A ground-state bootstrap for a spin-½ chain of period two with XZ, YY, ZZ and X terms

Each cell n ∈ ℤ has two spins ½, with Pauli matrices (Xₙ, Yₙ, Zₙ) and (X′ₙ, Y′ₙ, Z′ₙ), and

H = Σₙ [X′ₙZₙ₊₁ + 0.25 YₙY′ₙ + ZₙZ′ₙ − Xₙ].

Without a trial state, bound ⟨X′ₙZₙ₊₁⟩ and the energy per cell, e, in every translation-invariant ground state.

Bounds are rounded outwards (lower ones down, upper ones up). Widths and percentages come from the printed bounds.

A ground state is stationary and no local operator A can lower its energy, so ⟨[H, A]⟩ = 0 and ⟨A†[H, A]⟩ ≥ 0. For example,

[H, Xₙ] = 2i(X′ₙ₋₁Yₙ + YₙZ′ₙ − 0.25ZₙY′ₙ),
[H, Zₙ] = 2i(Yₙ + 0.25XₙY′ₙ),
[H, X′ₙ] = 2i(−0.25YₙZ′ₙ + ZₙY′ₙ),
[H, Z′ₙ] = 2i(0.25YₙX′ₙ − Y′ₙZₙ₊₁).

A semidefinite program over locally translation-invariant density matrices on four spins (ordered 1, 1′, 2, …) gives only ⟨X′ₙZₙ₊₁⟩ ≥ −1. Each line adds one equation, or the real part of one inequality, rescaled and with its strings translated to the origin. It was picked for its gain and brevity, from up to 12 violated ones tried at that step. Its value at the previous optimum and the program's new bound follow. Any last steps that gained almost nothing are left out.
- A = Y′₁ + Y₁X′₁ + 2iZ₁X′₁: ⟨24X₁ + X′₁ − Y₁Y′₁ − 24Z₁Z′₁ − 8X′₁Z₂ + 4Y₁Y′₁Z₂ − 4X′₁X₂Z′₂⟩ ≥ 32 (was 8.00), and now ⟨X′ₙZₙ₊₁⟩ ≥ −0.801.
- A = X′₁Y₂: ⟨4X₁ + 4X′₁Z₂ + Y₁Z′₁Y₂ − 4Z₁Y′₁Y₂ + 4X′₁X₂Z′₂⟩ = 0 (was −2.52), and now ⟨X′ₙZₙ₊₁⟩ ≥ −0.729.
- A = 2X′₁ − Y₁Y′₁ − 2iZ₁Y′₁: ⟨14X₁ − X′₁ + 4X₁X′₁ − 4Y₁Y′₁ − 20Z₁Z′₁ − 12X′₁Z₂ + 8X₁X′₁Z₂ − 4Y₁Y′₁Z₂ − 4X′₁X₂Z′₂⟩ ≥ 24 (was 23.11), and now ⟨X′ₙZₙ₊₁⟩ ≥ −0.720.

Starting afresh from ⟨X′ₙZₙ₊₁⟩ ≤ 1:
- A = 2Z′₁ + Y′₁Y₂ + 2iY′₁Z₂: ⟨14X₁ − 4Y₁Y′₁ − 12Z₁Z′₁ − 20X′₁Z₂ + Y₁Z′₁Y₂ + 4Z₁Y′₁Y₂ + 8Z₁Z′₁X₂ − 4X′₁X₂Z′₂⟩ ≥ 24 (was −20.00), and now ⟨X′ₙZₙ₊₁⟩ ≤ −0.324.
- A = Y′₁: ⟨Z₁X′₁ − Z′₁Z₂⟩ = 0 (was −0.53), and now ⟨X′ₙZₙ₊₁⟩ ≤ −0.339.
- A = 2Z′₁ + iY′₁Z₂: ⟨4X₁ − 5Y₁Y′₁ − 4Z₁Z′₁ − 20X′₁Z₂⟩ ≥ 16 (was 15.06), and now ⟨X′ₙZₙ₊₁⟩ ≤ −0.356.
- A = X′₁Y₂X′₂: ⟨4X₁X′₁ + X′₁Z′₂ + 4X′₁Z₂X′₂ + Y₁Z′₁Y₂X′₂ − 4Z₁Y′₁Y₂X′₂⟩ = 0 (was −1.37), and now ⟨X′ₙZₙ₊₁⟩ ≤ −0.393.

Starting afresh from e ≤ 2.032:
- A = X₂ − iX′₁Y₂ + X′₁Z₂: ⟨12X₁ − 4Y₁Y′₁ − 16Z₁Z′₁ − 12X′₁Z₂ − 8X′₁Z′₂ + 2Y₁Y′₁X₂ − Y₁Z′₁Y₂ + 4Z₁Y′₁Y₂ + 8Z₁Z′₁X₂ + 4X′₁X₂Z′₂⟩ ≥ 16 (was −40.27), and now e ≤ −0.291.
- A = X′₁Y₂X′₂: ⟨4X₁X′₁ + X′₁Z′₂ + 4X′₁Z₂X′₂ + Y₁Z′₁Y₂X′₂ − 4Z₁Y′₁Y₂X′₂⟩ = 0 (was −4.91), and now e ≤ −0.621.
- A = 2Y′₁ − Z′₁Y₂ − 2iZ′₁Z₂: ⟨28X₁ − 9Y₁Y′₁ − 20Z₁Z′₁ − 40X′₁Z₂ + 4Y₁Y′₁X₂ − 2Y₁Z′₁Y₂ − 8Z₁Y′₁Y₂ − 8X′₁X₂Z′₂⟩ ≥ 48 (was 14.96), and now e ≤ −0.925.

The state may be averaged over complex conjugation and over the Pauli strings that commute with H, which settles many equations. With the remaining ones that fit the window (for single strings A within it), and the inequalities of all A on k adjacent spins, the bounds are as follows. Widths are those of e, relative to the estimate |e| ≈ 1.98644 from the trial state below.

spins | k | equations | ⟨X′ₙZₙ₊₁⟩ | e | width / |e| | time
3 | 1 | 3 | −0.880 to 0.144 | −2.112 to −0.999 | 56% | 0.08 s
4 | 2 | 26 | −0.699 to −0.485 | −2.032 to −1.789 | 12% | 0.1 s
5 | 3 | 66 | −0.614 to −0.578 | −1.9986 to −1.948 | 2.5% | 3 s

A matrix-product state of bond dimension 32 has ⟨X′ₙZₙ₊₁⟩ = −0.5873 and proves e ≤ −1.98644. On five spins:

conditions | ⟨X′ₙZₙ₊₁⟩
equations only | −0.856 to 0.856
equations, k = 1 | −0.711 to −0.033
equations, k = 2 | −0.678 to −0.503
equations, k = 3 | −0.614 to −0.578
e ≤ −1.98644 only | −0.695 to −0.516
equations, k = 3, e ≤ −1.98644 | −0.614 to −0.584

The interval from commutators, of width 0.036, is 5.0 times narrower than the one from the trial energy, of width 0.179. On five spins positivity alone gives e ≥ −2.0029, and commutators raise that to −1.9986, closing about 26% of its gap to −1.98644. Without a trial state, the best bounds are −0.614 ≤ ⟨X′ₙZₙ₊₁⟩ ≤ −0.578 and −1.9986 ≤ e ≤ −1.948. They come from the first table's row for five spins. The programs' certificates are not printed.